Exactly solvable pieces for the mixed-spin (1/2, 1) Heisenberg model on a bond-depleted simple cubic lattice, J = (1, 1/2, 1/2, 2/3)

Spins 1/2 (A sites) and 1 (B sites) sit on an infinite simple cubic lattice with 1/12 of its bonds removed. Its 3D cell has four sites (A1, A2, B1, B2), and B1(1,0,0) is B1 shifted by (1,0,0) cells. Each cell's eleven bonds form four symmetry classes:
class 1, J₁ = 1: A1–B1, A1–B1(1,0,0), A1–B1(0,0,−1), A1–B1(1,0,−1), A2–B2, A2–B2(1,0,0), A2–B2(0,0,−1), A2–B2(1,0,−1) (making sheets)
class 2, J₂ = 1/2: A1–A2(0,1,0) (making dimers)
class 3, J₃ = 1/2: A1–A2 (making dimers)
class 4, J₄ = 2/3: B1–B2 (making dimers)
H = Σ J Sᵢ·Sⱼ counts each bond once, with ħ = 1. Bound the ground-state energy per site, e.

Decimal bounds are rounded outwards (lower ones down, upper ones up). Gaps and percentages come from the printed numbers.

Let cₖ be the mean of ⟨S·S⟩ over class k. The classes have 2, 1/4, 1/4 and 1/4 bonds per site, so e = 2c₁ + (1/8)c₂ + (1/8)c₃ + (1/6)c₄. An operator inequality on a small piece, averaged over its symmetry copies, constrains c₁, c₂, c₃ and c₄ in any state. Minimizing e under such constraints gives a lower bound. A piece's sites are numbered as listed, and a sum of spins shares its letter with its quantum number.

Single bonds allow −1 ≤ c₁ ≤ 1/2 for spins 1/2 and 1, −3/4 ≤ c₂, c₃ ≤ 1/4 for spins 1/2 and 1/2 and −2 ≤ c₄ ≤ 1 for spins 1 and 1, so e ≥ −121/48, with the optimum c = (−1, −3/4, −3/4, −2).

Stars.
(a) On the four-arm star {A1, B1, B1(1,0,0), B1(0,0,−1), B1(1,0,−1)}, K = S₂+S₃+S₄+S₅ and T = S₁+K give S₁·K = (1/2)T(T+1) − (1/2)K(K+1) − 3/8, with minimum −5/2 at (K, T) = (4, 7/2) (next −2 at (3, 5/2), then −3/2 at (2, 3/2)). Its four bonds of class 1 give 4c₁ ≥ −5/2, which the last optimum's −4 violates.
(b) On the five-arm star {A1, A2, B1, B1(1,0,0), B1(0,0,−1), B1(1,0,−1)}, K = S₂+…+S₆ and T = S₁+K give S₁·K = (1/2)T(T+1) − (1/2)K(K+1) − 3/8, with minimum −11/4 at (K, T) = (9/2, 4) (next −9/4 at (7/2, 3), then −7/4 at (5/2, 2)). Its bonds 1–3, 1–4, 1–5, 1–6 (class 1) and 1–2 (class 3) give 4c₁ + c₃ ≥ −11/4, which the last optimum's −19/4 violates.
(c) The five-arm star {A1, A2(0,1,0), B1, B1(1,0,0), B1(0,0,−1), B1(1,0,−1)} has the levels of (b). Its bonds 1–3, 1–4, 1–5, 1–6 (class 1) and 1–2 (class 2) give 4c₁ + c₂ ≥ −11/4, which the last optimum's −19/4 violates.
(d) On the five-arm star {B1, A1, A1(−1,0,0), A1(0,0,1), A1(−1,0,1), B2}, K = S₂+…+S₆ and T = S₁+K give S₁·K = (1/2)T(T+1) − (1/2)K(K+1) − 1, with minimum −4 at (K, T) = (3, 2) (next −3 at (2, 1), then −2 at (1, 0)). Its bonds 1–2, 1–3, 1–4, 1–5 (class 1) and 1–6 (class 4) give 4c₁ + c₄ ≥ −4, which the last optimum's −6 violates.
By (a), (b), (c) and (d), e = (1/12)(4c₁) + (1/8)(4c₁ + c₃) + (1/8)(4c₁ + c₂) + (1/6)(4c₁ + c₄) ≥ −5/24 − 11/32 − 11/32 − 2/3 = −25/16, now at c = (−5/8, −1/4, −1/4, −3/2).

Complete multipartite pieces.
(e) On the square {A1, B2, A2, B1} (opposite corners first), K = S₁+S₂, L = S₃+S₄ and T = K+L give K·L = (1/2)T(T+1) − (1/2)L(L+1) − (1/2)K(K+1), with minimum −15/4 at (K, L, T) = (3/2, 3/2, 0) (next −11/4 at (3/2, 3/2, 1)). Its bonds 1–4, 2–3 (class 1), 1–3 (class 3) and 2–4 (class 4) give 2c₁ + c₃ + c₄ ≥ −15/4, which the last optimum's −3 satisfies.
They gain nothing, as c = (−5/8, −1/4, −1/4, −3/2) still satisfies both inequalities kept for these pieces. The other is 4c₁ ≥ −3, from equal weights on the square {A1, A1(1,0,0), B1(1,0,0), B1(1,0,−1)} (opposite corners first).

Trial states give upper bounds.
Put A2 and B1 down and A1 and B2 up in every cell. Then 8 of 8, 1 of 1, 1 of 1 and 1 of 1 bonds are antiparallel, so c = (−1/2, −1/4, −1/4, −1) and e ≤ −59/48 < −1.2291.
On each antiparallel bond of class 1 or 4, with i up and j down, now apply exp(−2iθ SˣᵢSʸⱼ), and write s = sin θ, u = cos θ. These gates commute, and a partner of spin S shortens a site's mean spin by u^(2S). Summing 2S over a site's partners gives m = 8 (A1, A2) and 6 (B1, B2). With g = uᵐ⁻¹, a gated bond's ⟨S·S⟩ is multiplied by gᵢgⱼ + s(gᵢ + gⱼ), and any other's by u^(2S) for each partner that its ends don't share:
  c₁ = −(1/2)u¹² − (1/2)su⁵ − (1/2)su⁷
  c₂ = −(1/4)u¹⁶
  c₃ = −(1/4)u¹⁶
  c₄ = −u¹⁰ − 2su⁵
At s = 0.15, c ≈ (−0.5763, −0.2084, −0.2084, −1.1759) and e ≤ −1.4006.

Each row keeps the pieces above it, except in the last column. Gaps run from the exact fractions above to the −1.4006 of the gated state, relative to its magnitude.
pieces added | inequalities kept for these pieces (the strongest for each left side) | e ≥ | gap | e ≥ from these and single bonds
single bonds | 8 | −2.5209 | 80% | −2.5209
stars | 17 | −1.5625 | 12% | −1.5625
complete multipartite pieces | 2 | −1.5625 | 12% | −1.9584
The last column also rests on:
  for complete multipartite pieces, e = (1/8)c₂ + (1/24)c₄ + (1/8)(2c₁ + c₃ + c₄) + (7/16)(4c₁) ≥ −3/32 − 1/12 − 15/32 − 21/16 = −47/24
Of the inequalities kept in all rows together, 13 aren't printed above, as no bound in the table needs them.

So −1.5625 ≤ e ≤ −1.4006. The gated state leaves slack 0.1948 in (a), 0.2364 in (b), 0.2364 in (c) and 0.5189 in (d). Multiplied by 1/12, 1/8, 1/8 and 1/6, that is 10.0%, 18.3%, 18.3% and 53.4% of the gap of 0.1619. With e ≤ −1.4006, single bonds and the lettered inequalities force −0.625 ≤ c₁ ≤ −0.439; c₄ ≤ −0.528.

Varying J₃ alone also uses:
  4c₁ + c₂ + c₃ ≥ −3, from equal weights on the six-arm star {A1, A2, A2(0,1,0), B1, B1(1,0,0), B1(0,0,−1), B1(1,0,−1)}
The bound is then a broken line:
J₃ | optimal c | e ≥
0 to 4/3 | (−5/8, −1/4, −1/4, −3/2) | −49/32 − (1/16)J₃
4/3 to 2 | (−1/2, −1/4, −3/4, −2) | −131/96 − (3/16)J₃